The order of the low levels of NeC¹⁴⁺ at R = 1 bohr

Two electrons move in the continuum around fixed nuclei: Ne and C are a distance R apart, where R = 1. In atomic units Ĥ = h₁ + h₂ + 1/r₁₂, with h = −∇²/2 − 10/r_Ne − 6/r_C. Energies omit the nuclear repulsion, 60/1 = 60. The point group is C∞v, of whose rotations about the z axis only multiples of 45° are used to sort the states. Levels are numbered 1¹Σ⁺, 2¹Σ⁺, … in each sector. How much of their order can be proved?

Bounds are rounded outwards (lower ones down, upper ones up). Gaps come from the printed numbers.

The states of h below −8.4 are counted by the eigenvalues above 1 of its Birman–Schwinger kernel. Expanding that in 1300 Sturmians, with a bound on the rest, shows that eigenvalue number 19 is at most 0.955, so there are only 18: 8×σ + 4×π + δ. Gaussian orbitals |i⟩ approximate those, and 2×π + 4×σ more allow for correlation. Bounds on their residuals prove h ≥ Σ eᵢ|i⟩⟨i| − 8.4(1 − P), where P projects on all 26. These are the main ones used below, with their radius about the centre of charge, their mean inverse distance from each kind of centre (which shows where they sit) and their e:

orbital | √⟨r²⟩ | ⟨1/r_Ne⟩ | ⟨1/r_C⟩ | e
1σ | 0.411 | 10.00 | 1.00 | −56.018
2σ | 0.652 | 1.07 | 5.82 | −28.238
3σ | 0.496 | 2.47 | 1.85 | −19.829
1π | 0.615 | 2.48 | 1.04 | −18.379
4σ | 0.82 | 2.59 | 0.78 | −17.108
2π | 0.83 | 1.25 | 1.68 | −13.285
5σ | 1.1 | 0.93 | 1.56 | −11.769
1δ | 0.97 | 1.22 | 0.94 | −10.579

Without repulsion a configuration has its bare energy, the sum of its e. A state with an electron outside P is only known to lie above −56.018 − 8.4 = −64.418, a ceiling on every bound from these orbitals. Bazley's projection restores part of the repulsion: by Cauchy–Schwarz, 1/r₁₂ is at least the operator that is (Q r₁₂ Q)⁻¹ on a set Q of configurations and 0 elsewhere, so that replacement lowers every level. Here Q holds all 676 products, and the true Ĥ in the same space gives upper bounds (22 s). Each gap is relative to the level's distance below the one-electron ion at −56.008.

level | leading configuration (uncertified) | its bare energy | lower | upper | gap
1¹Σ⁺ | (1σ)² over 99% | −56.018 − 56.018 = −112.036 | −106.611 | −105.907 | 1.4%
1³Σ⁺ | 1σ 2σ over 99% | −56.018 − 28.238 = −84.256 | −83.199 | −83.183 | 0.059%
2¹Σ⁺ | 1σ 2σ over 99% | −56.018 − 28.238 = −84.256 | −83.193 | −83.175 | 0.066%
2³Σ⁺ | 1σ 3σ 99% | −56.018 − 19.829 = −75.847 | −73.880 | −73.818 | 0.35%
3¹Σ⁺ | 1σ 3σ 98% | −56.018 − 19.829 = −75.847 | −73.638 | −73.474 | 0.94%
1³Π | 1σ 1π 98% | −56.018 − 18.379 = −74.397 | −72.294 | −72.214 | 0.49%
1¹Π | 1σ 1π 97% | −56.018 − 18.379 = −74.397 | −72.115 | −71.954 | 1.0%
3³Σ⁺ | 1σ 4σ 99% | −56.018 − 17.108 = −73.126 | −71.118 | −71.052 | 0.44%
4¹Σ⁺ | 1σ 4σ 98% | −56.018 − 17.108 = −73.126 | −70.865 | −70.688 | 1.2%
2³Π | 1σ 2π 98% | −56.018 − 13.285 = −69.303 | −68.143 | −68.076 | 0.56%
2¹Π | 1σ 2π 97% | −56.018 − 13.285 = −69.303 | −68.101 | −68.007 | 0.78%
4³Σ⁺ | 1σ 5σ 98% | −56.018 − 11.769 = −67.787 | −66.929 | −66.897 | 0.29%
5¹Σ⁺ | 1σ 5σ 98% | −56.018 − 11.769 = −67.787 | −66.917 | −66.880 | 0.34%
1³Δ | 1σ 1δ over 99% | −56.018 − 10.579 = −66.597 | −65.538 | −65.366 | 1.8%
1¹Δ | 1σ 1δ over 99% | −56.018 − 10.579 = −66.597 | −65.538 | −65.360 | 1.9%

The same calculation puts every other level at −65.265 or above, so exactly 5·1 + 3·2 + 4·3 + 3·6 = 41 states lie lower, counting each level's spin and spatial degeneracy. The proved order is 1¹Σ⁺ < {1³Σ⁺, 2¹Σ⁺} < 2³Σ⁺ < 3¹Σ⁺ < 1³Π < 1¹Π < 3³Σ⁺ < 4¹Σ⁺ < {2³Π, 2¹Π} < {4³Σ⁺, 5¹Σ⁺} < {1³Δ, 1¹Δ}, with overlapping enclosures in braces.

Separate Temple–Lehmann bounds with correlated Gaussians narrow 1¹Σ⁺ to [−105.9269573, −105.9269183], 1³Σ⁺ to [−83.184715, −83.183926] and 2¹Σ⁺ to [−83.17708, −83.17652]. That sharpens the order to 1¹Σ⁺ < 1³Σ⁺ < 2¹Σ⁺ < 2³Σ⁺ < 3¹Σ⁺ < 1³Π < 1¹Π < 3³Σ⁺ < 4¹Σ⁺ < {2³Π, 2¹Π} < {4³Σ⁺, 5¹Σ⁺} < {1³Δ, 1¹Δ}.

Where one configuration makes up at least half of both a triplet and a singlet of the same symmetry, the best of these enclosures test Hund's rule. The means are those of the pure configuration in each spin:

configuration | levels | ⟨r₁₂⟩ | ⟨1/r₁₂⟩ | singlet − triplet | lower level
1σ 2σ | 1³Σ⁺, 2¹Σ⁺ | 0.991, 0.990 | 1.07, 1.08 | [0.006846, 0.008195] | triplet
1σ 3σ | 2³Σ⁺, 3¹Σ⁺ | 0.596, 0.576 | 2.07, 2.45 | [0.180, 0.406] | triplet
1σ 1π | 1³Π, 1¹Π | 0.542, 0.515 | 2.25, 2.58 | [0.099, 0.340] | triplet
1σ 4σ | 3³Σ⁺, 4¹Σ⁺ | 0.571, 0.554 | 2.10, 2.52 | [0.187, 0.430] | triplet
1σ 2π | 2³Π, 2¹Π | 0.993, 0.989 | 1.21, 1.27 | [−0.025, 0.136] | undecided
1σ 5σ | 4³Σ⁺, 5¹Σ⁺ | 1.28, 1.28 | 0.903, 0.923 | [−0.020, 0.049] | undecided
1σ 1δ | 1³Δ, 1¹Δ | 0.949, 0.948 | 1.22, 1.23 | [−0.172, 0.178] | undecided